The mixture A₄B₂ in a one-dimensional trap, with contact forces

Four bosons A of mass 4 and two bosons B of mass 3 move in ℝ, each with p²/2m + ½mx² (ħ = ω = 1). A pair at distance r has V = −δ(r) for AA, V = −2δ(r) for AB and V = δ(r) for BB. E is the ground-state energy.

Bounds, including those on the pairs' levels, are rounded outwards (lower ones down, upper ones up). The gap and percentages come from the printed numbers.

The total mass is 16 + 6 = 22. Post's identity makes H − 1/2 a sum of pair terms ½wp² + ½kr² + V, with k = mm′/22 and w = (m + m′)²/(22mm′). For gδ(r) the lowest level is η√(wk), where 2Γ(¾ − η/2)/Γ(¼ − η/2) = −γ and γ = g/(w³k)^¼.
pair | number | k | w | √(wk) | γ | η | level ≥
AA | 6 | 8/11 | 2/11 | 0.36364 | −3.889087 | −7.54609 | −2.7441
AB | 8 | 6/11 | 49/264 | 0.318182 | −8.2299319 | −33.862200 | −10.7744
BB | 1 | 9/22 | 2/11 | 0.2727 | 4.491 | 1.2762 | 0.3480
So E ≥ 0.5 − 6 × 2.7441 − 8 × 10.7744 + 0.3480 = −101.8118.

The internal kinetic energy of A₄ and B₂ can be reshared, since any normalized mix of pᵢ − P/N, pⱼ − P′/N′ and two species' relative momentum is conjugate to r, with P and P′ their total momenta. A share s from N bosons of total mass M gives like pairs w = 4s/M, and n unlike pairs √w = Σ√(s(N − 1)²/Mn) + √((M + M′)²/22MM′n). A gives 0.501 (was 8/11) to AA and 0.499 (was 3/11) to AB; B gives 0.999 (was 8/11) to AB and 0.001 (was 3/11) to BB (80 ms to optimize).
pair | w, rounded down | √(wk) | γ | η | level ≥
AA | 0.501 × 1/4 ≥ 0.12525 | 0.30181 | −5.143306 | −13.21737 | −3.9892
AB | [√(0.499 × 9/128) + √(0.999 × 1/48) + √(11/384)]² ≥ 0.25082 | 0.36988 | −6.56627 | −21.55216 | −7.9718
BB | 0.001 × 2/3 ≥ 0.00066666 | 0.01651 | 301.4 | 1.4963 | 0.0247
Now E ≥ 0.5 − 6 × 3.9892 − 8 × 7.9718 + 0.0247 = −87.1849.

From above take exp(−½Σar²), with a = 24 for AA, 28 for AB and 3.4 for BB. A pair has ⟨r²⟩ = (1/2)R and ⟨δ⟩ = 1/√(πR), where R is its resistance in a network of conductances a. Modes within A have stiffness 4 × 24 + 2 × 28 = 152 and within B have stiffness 4 × 28 + 2 × 3.4 = 118.8. Energies are rounded up.
pair | R | (1/4)a(1/m + 1/m′) | (1/4)kR | ⟨V⟩ | all such pairs
AA | 2/152 ≈ 0.013158 | 3.0000 | 0.0024 | −4.9184 | −11.4960
AB | (3/4)/152 + (1/2)/118.8 + 1/224.0 ≈ 0.0136073 | 4.0834 | 0.0019 | −9.6731 | −44.7024
BB | 2/118.8 ≈ 0.016835 | 0.5667 | 0.0018 | 4.3483 | 4.9168
With the centre of mass, E ≤ −50.7816.

So −87.1849 ≤ E ≤ −50.7816. The gap 36.4033 is 33% of the trial state's Σ|⟨V⟩| = 111, and resharing closed 29% of Post's. Gaussians of the unrounded widths overshoot the reshared levels by totals of 8.7177 for AA, 23.2704 for AB and 4.3353 for BB, leaving 0.0799 for the trial state's extra kinetic energy and rounding. Attraction wins, as E is below the free 3. Without the trap this state has internal energy −51.313 or less, so some of the atoms bind by themselves.

Changing only AB gives:
V for AB | A's share to AB | Post | reshared | upper
2δ(r) | 0.007 | −12.130 | −8.532 | 2.057
−δ(r) | 0.268 | −37.131 | −35.468 | −19.810
−4δ(r) | 0.699 | −360.431 | −262.756 | −158.712